Casimir bounds for spins 1/2 and 1 on a 5-site fragment of the triangular lattice

Sites 1, 2, 3, 4 have spin s = 1/2; site 5 has spin s = 1. H = Σ J Sᵢ·Sⱼ over 5 bonds:
J = 2 on 1–3, 1–4, 3–4
J = 1 on 2–5, 4–5
Bound E₀, the lowest of its 48 energies, by splitting H into solvable pieces.

Bounds are rounded outwards (lower ones down, upper ones up). Gaps come from the printed bounds.

If H is a sum of pieces, E₀ is at least the sum of their lowest eigenvalues. S(A) sums the spins on the sites A, so S(A)² = Σ s(s+1) + 2Σ Sᵢ·Sⱼ. Two such spins of sizes a and b, coupled to c (written a ⊗ b → c), have S(A)·S(B) = [c(c+1) − a(a+1) − b(b+1)]/2. Images are under (1 3).

Minimizing each bond, E₀ ≥ −3×2×(1/2)×(1/2 + 1) − 2×(1/2)×(1 + 1) = −6.5. That would need S₄·S(1,3,5) = −2×0.75 − 1 = −2.5, below its minimum −1.5.

A star is a site with some of its neighbours. A linear program shares the couplings among stars:
  S₄·S(1,3,5) ≥ −(1/2)×(2 + 1) = −1.5
  S₁·S(3,4) ≥ −(1/2)×(1 + 1) = −1; likewise S₃·S(1,4)
  S₂·S₅ ≥ −(1/2)×(1 + 1) = −1
Pairs in several pieces get their full J: 2×1 = 2 on 1–3, 1–4 (and pairs equivalent by symmetry). So E₀ ≥ −1.5 − 2×1 − 1 = −4.5. No weights do better: ⟨Sᵢ·Sⱼ⟩ = −0.5 on 1–3, 1–4, 3–4, 4–5; −1 on 2–5 obeys all such inequalities at this energy. But it makes S(1,3,4)² = 2.25 + 2×(−3×0.5) = −0.75, below its minimum 0.75.

Adding triangles:
  S(1,3,4)² ≥ (1/2)×(3/2) = 0.75
  S₅·S(2,4) ≥ −1×(1 + 1) = −2
Subtract the squares' s(s+1) terms, 3×0.75 = 2.25. So E₀ ≥ 0.75 − 2 − 2.25 = −3.5.

Any state's mean energy bounds E₀ from above. A collinear state with 2, 4 down frustrates 1–3 and gives −4×0.5 + 0.5 = −1.5. In a coupled state Sᵢ acts as gᵢS(A) (projection theorem), with g = 1 at first. Joining A to B adds the energy K times the product S(A)·S(B), where K = Σ J gᵢgⱼ over the bonds between them:
  Align S(2,4) to 1: g = 1/2.
  S(2,4) with S₅, 1 ⊗ 1 → 0: product (0 − 2 − 2)/2 = −2, K = 2×1×(1/2) = 1, energy −2.
  S₁ with S₃, 1/2 ⊗ 1/2 → 0: product (0 − 0.75 − 0.75)/2 = −0.75, K = 2, energy −1.5.
So E₀ ≤ −2 − 1.5 = −3.5, with S = 0.

method | certified E₀ | relative gap to −3.5000
5 bonds | ≥ −6.5000 | 86%
+ 7 stars | ≥ −4.5000 | 29%
+ 1 triangle | ≥ −3.5000 | 0
SDP, ⟨O†O⟩ ≥ 0 for O linear in the spins (7 moments, <0.1 s) | ≥ −4.6995 | 34%
SDP, O quadratic (20 moments, <0.1 s) | ≥ −3.50001 | <0.001%
collinear | ≤ −1.5000 | 57%
coupled | ≤ −3.5000 | 0

The bounds meet: E₀ = −3.5 exactly, and the coupled state minimizes every piece of the last split at once.